Rydberg blockade on a king's graph with vacancies (49 atoms), at detuning Δ = 2

49 atoms sit on a square grid of spacing 1 (dots are empty):
  1  2  .  3  4  .  5  6
  7  .  8  9 10  . 11 12
 13 14 15  .  .  . 16  .
  . 17  .  . 18 19 20 21
  . 22 23 24 25 26  . 27
 28 29 30 31 32 33 34 35
 36 37 38  . 39 40 41 42
 43 44 45 46 47 48  . 49
A radius of 1.6 blockades 119 pairs. No such pair may be doubly excited. In units of half the Rabi frequency, H = −Σ σˣᵢ − Δk on the allowed configurations, where k counts excited atoms and Δ = 2. Bound the lowest energy E₀.

Bounds, including those on Hψ/ψ, ⟨k⟩ and the cliques' levels, are rounded outwards (lower ones down, upper ones up). Widths come from the printed bounds.

Keeping the blockade only inside the cliques {1,2,7}, {3,4,9,10}, {5,6,11,12}, {8,14,15}, {13,17}, {16,20,21}, {18,19,25,26}, {22,28,29}, {23,24,30,31}, {27,34,35}, {32,33}, {36,37,43,44}, {38,45,46}, {39,40,47,48}, {41,42,49} enlarges the space, which can only lower the energy. Each clique is then a superatom whose drive grows as √size, with lowest level −(2 + √(4 + 4×4))/2 > −3.237, −(2 + √(4 + 4×3))/2 = −3 and −(2 + √(4 + 4×2))/2 > −2.733, so E₀ ≥ −6×3.237 − 7×3 − 2×2.733 = −45.888. Keeping it inside the larger parts {1…24} and {25…49}, with 20,188 and 12,280 states, certified diagonalization gives E₀ ≥ −23.608 − 21.632 = −45.24.

Off-diagonal elements are ≤ 0, so E₀ ≥ min Hψ/ψ for any ψ > 0 (Barta). The N(k) configurations with k excitations leave at most F(k) atoms free to be excited. Take ψ = 0.9ᵏ. Then Hψ/ψ (last column) is lowest for an excited set that leaves the most free:
k | N | F | −k/0.9 − 2k − 0.9F ≥
0 | 1 | 49 | −44.1
1 | 49 | 46 | −44.52
2 | 1057 | 43 | −44.93
3 | 13,268 | 40 | −45.34
4 | 107,925 | 37 | −45.75
5 | 599,583 | 34 | −46.16
6 | 2,336,397 | 31 | −46.57
7 | 6,457,815 | 28 | −46.98
8 | 12,664,337 | 24 | −46.49
9 | 17,466,935 | 21 | −46.9
10 | 16,651,373 | 18 | −47.32
11 | 10,683,369 | 15 | −47.73
12 | 4,436,270 | 11 | −47.24
13 | 1,121,217 | 8 | −47.65
14 | 153,806 | 4 | −47.16
15 | 8600 | 0 | −46.67
So this ψ gives E₀ ≥ −47.73. From above, ψ = 1.3ᵏ weights the rows by N×1.69ᵏ, mostly k = 7 (1.9%), k = 8 (6.3%), k = 9 (14.6%), k = 10 (23.6%), k = 11 (25.6%), k = 12 (17.9%), k = 13 (7.7%) and k = 14 (1.8%). The unrounded weights give ⟨k⟩ ≥ 10.5754, so E₀ ≤ −(2 + 2/1.3)⟨k⟩ ≤ −37.42.

Now let ψ be any function of k. Barta gives E₀ ≥ −47.34 if every ratio r(k) = ψ(k+1)/ψ(k) has F(k)r(k) ≤ 47.34 − 2k − k/r(k−1). Rounding each down:
  r(0) = 47.34/49 → 0.9661
  r(1) = (47.34 − 2 − 1/0.9661)/46 → 0.9631
  r(2) = (47.34 − 4 − 2/0.9631)/43 → 0.9596
  r(3) = (47.34 − 6 − 3/0.9596)/40 → 0.9553
  then 0.95, 0.9434, 0.9348, 0.9232, 0.9447, 0.9434, 0.93, 0.9008, 0.9107, 0.8831, 0.8716
and finally 47.34 − 30 − 15/0.8716 ≈ 0.13 ≥ 0. This is a tridiagonal eigenproblem with squared off-diagonals (k+1)F(k) = 49, 92, 129, 160, 185, 204, 217, 224, 216, 210, 198, 180, 143, 112, 60. Rayleigh's upper bound replaces F(k) by its mean (k+1)N(k+1)/N(k), giving 49, 86.3, 113, 130, 139, 140, 135, 126, 112, 95.3, 77.6, 59.8, 42.7, 26.9, 12.6.

Barta's and Rayleigh's bounds, each optimized separately, with parameters counted after symmetry and widths relative to the 7.55 that driving provably gains below −30:
  ψ(k), from the two tridiagonal eigenvalues (15 parameters): [−47.34, −37.55], 130%
The larger parts do better from below, and narrow that to [−45.24, −37.55], 102%.

Elsewhere ψ(k) gives [−10.55, −9.61] at Δ = −4, [−27.94, −21.93] at Δ = 0 and [−302.97, −300.63] at Δ = 20. For large Δ the ends approach −15Δ − 60/Δ and −15Δ − 12.6/Δ.